Is there a complete gap above band 4 of an orthorhombic lattice with space group Pnma?

An atom in the infinite continuum has H = −∇² + V with

V = 1.5 cos x cos z + sin y sin z − 1.5 sin x sin y cos z.

The coordinates are the phases bᵢ·r of the cell's reciprocal basis, so ∇² = ∂x² + 1.5∂y² + 0.5∂z², with energies in units of ħ²b₁²/2m. Reciprocal vectors G = (h, j, l) have integer entries, and |G|² = h² + 1.5j² + 0.5l². Bound Δ = min E₅(k) − max E₄(k), over the whole Brillouin zone of the primitive cell.

Bounds are rounded outwards (lower ones down, upper ones up), and squared distances are rounded up. Percentages and bounds on Δ come from the printed numbers, unless marked “before rounding” or “by slope”.

Term by term V ≥ −(1.5×1 + 1×1 + 1.5×1) = −4, and subdividing the cell proves V ≥ v = −2.35. Treated as separate oscillators (uncertified), the wells give Δ ≈ 1.5.

well at (in units of π) | per primitive cell | V | curvatures κ | quanta √(2κ) | lowest level
(1/4, 3/2, 0.86) | 4 | −2.35 | 1.17, 1.92, 2.08 | 1.53, 1.96, 2.04 | 0.42

Symmetry and time reversal leave 1/8 of the zone, a polyhedron with corners Γ = (0, 0, 0), Z = (0, 0, 1/2), X = (1/2, 0, 0), U = (1/2, 0, 1/2), Y = (0, 1/2, 0), T = (0, 1/2, 1/2), S = (1/2, 1/2, 0) and R = (1/2, 1/2, 1/2), where |k|² ≤ 3/4. Plane waves up to a cutoff give upper bounds. On the rest H(k) ≥ d(G) = (|G| − |k|max)² − 2.35. If every d exceeds 1, subtracting Σ V|G⟩⟨G|V/(d − 1) over them (Schur) gives a lower matrix, whose levels below 1 are lower bounds at every k. Where a coarse search puts the edges, the two matrices give:

G² up to | waves | least d | E₄ at Γ | E₅ at X
3 | 33 | (√3.5 − 0.866)² − 2.35 ≈ −1.3 | ≤ 0.539, no lower bound | ≤ 0.714, no lower bound
5.5 | 61 | (√6 − 0.866)² − 2.35 ≈ 0.2 | ≤ 0.460, no lower bound | ≤ 0.630, no lower bound
9.5 | 143 | (√10 − 0.866)² − 2.35 ≈ 2.9 | [0.4233, 0.4330] | [0.590, 0.603]
14.5 | 263 | (√15 − 0.866)² − 2.35 ≈ 6.7 | [0.43055, 0.43072] | [0.59921, 0.59945]

With 263 waves, the symmetry points and corners (not all listed) show that Δ ≤ 0.6 − 0.43 = 0.17:

k | levels for V = 0 | lower bands, roughly | E₄ | E₅
Γ | 0, 1/2 (×2), 1 (×2) | −0.52, −0.28, 0.06 | [0.430, 0.431] | [0.815, 0.816]
Z | 1/8 (×2), 9/8 (×6) | −0.43, −0.43, 0.30 | [0.301, 0.302] | [0.728, 0.729]
X | 1/4 (×2), 3/4 (×4) | −0.39, −0.39, 0.23 | [0.228, 0.229] | [0.599, 0.600]
Y | 3/8 (×2), 7/8 (×4) | −0.22, −0.22, 0.03 | [0.030, 0.032] | [0.701, 0.703]
U | 3/8 (×4), 11/8 (×4) | −0.39, −0.39, 0.16 | [0.164, 0.165] | [0.839, 0.841]

In between, use that H(k) − |k|² is affine in k. Cut the domain into six cells and freeze the four lowest states of each centre. Their top Ritz value is at least E₄ and convex in k, so the corners prove E₄ ≤ 0.925:

corners | top Ritz value there
Γ, Z, T, R | 0.790, 0.564, 0.201, 0.276
Γ, Z, U, R | 0.734, 0.491, 0.322, 0.403
Γ, Y, T, R | 0.917, 0.146, 0.114, 0.211
Γ, Y, S, R | 0.925, 0.209, 0.091, 0.181
Γ, X, U, R | 0.774, 0.354, 0.297, 0.400
Γ, X, S, R | 0.830, 0.466, 0.161, 0.256

For E₅, cut the domain afresh, and in each cell add to the lower matrix a large multiple of the projector on the centre's four lowest states. That has rank four, so the least eigenvalue μ is still at most E₅. For any point c, μ − |k − c|² is concave in k, so its least value at the corners bounds the whole cell. With rounded entries this gives E₅ ≥ 0.249:

corners | μ there | c | squared distance to c | least difference
Γ, Z, T, R | 0.598, 0.666, 0.731, 0.537 | (0.27, 0.27, 0.27) | 0.219, 0.209, 0.179, 0.159 | 0.378
Γ, Z, U, R | 0.533, 0.612, 0.740, 0.403 | (0.29, 0.29, 0.29) | 0.253, 0.233, 0.193, 0.133 | 0.270
Γ, Y, T, R | 0.529, 0.634, 0.793, 0.556 | (0.24, 0.24, 0.24) | 0.173, 0.188, 0.193, 0.203 | 0.353
Γ, Y, S, R | 0.568, 0.673, 0.696, 0.560 | (0.25, 0.25, 0.25) | 0.188, 0.188, 0.188, 0.188 | 0.372
Γ, X, U, R | 0.502, 0.503, 0.763, 0.392 | (0.29, 0.29, 0.29) | 0.253, 0.213, 0.193, 0.133 | 0.249
Γ, X, S, R | 0.609, 0.547, 0.633, 0.516 | (0.31, 0.27, 0.27) | 0.242, 0.182, 0.152, 0.142 | 0.365

Conversely, E₄ ≥ 0.43055 at Γ and E₅ ≤ 0.59924 at about (0.492, 0, 0), found by the bisection below, so Δ ≤ 0.16869. The slack is the distance to that, as a share of its size. Now bisect the worst cell repeatedly, each half keeping its parent's bound if that is better. Here the corner values and distances aren't rounded. For comparison, the last column uses only that √(E + 2.35) has slope at most 1 in k, with at least as many cells.

cells | max E₄ ≤ | min E₅ ≥ | Δ ≥ | slack | time | Δ ≥, by slope
6 + 6 | 0.925 | 0.255 | −0.670 | 497% | 0.3 s | −3.165
8 + 8 | 0.830 | 0.355 | −0.475 | 382% | 0.4 s | −2.932
40 + 40 | 0.489 | 0.551 | 0.062 | 63% | 3.0 s | −1.426
200 + 200 | 0.4310 | 0.5980 | 0.1670 | 1.0% | 16 s | −0.684
200 + 800 | 0.43094 | 0.59905 | 0.16811 | 0.34% | 53 s | −0.313

So 0.16811 ≤ Δ ≤ 0.16869, and the gap is complete. Before rounding, the cutoff's uncertainty in the two levels behind the upper bound makes up 58% of this interval. Discarding the cells whose bounds rule them out puts the maximum within 0.11 of Γ, up to symmetry. The oscillator estimate is about 8.9 times the gap.

The same proof at other depths gives:

V scaled by | max E₄ | min E₅ | Δ
0.25 | [1.045, 1.063] | [0.741, 0.748] | [−0.322, −0.297]
0.5 | [0.890, 0.900] | [0.727, 0.731] | [−0.173, −0.159]
0.75 | [0.686, 0.690] | [0.684, 0.685] | [−0.006, −0.001]
1 | [0.43055, 0.43094] | [0.59905, 0.59924] | [0.16811, 0.16869]

The gap opens between 0.75 and 1 times this depth.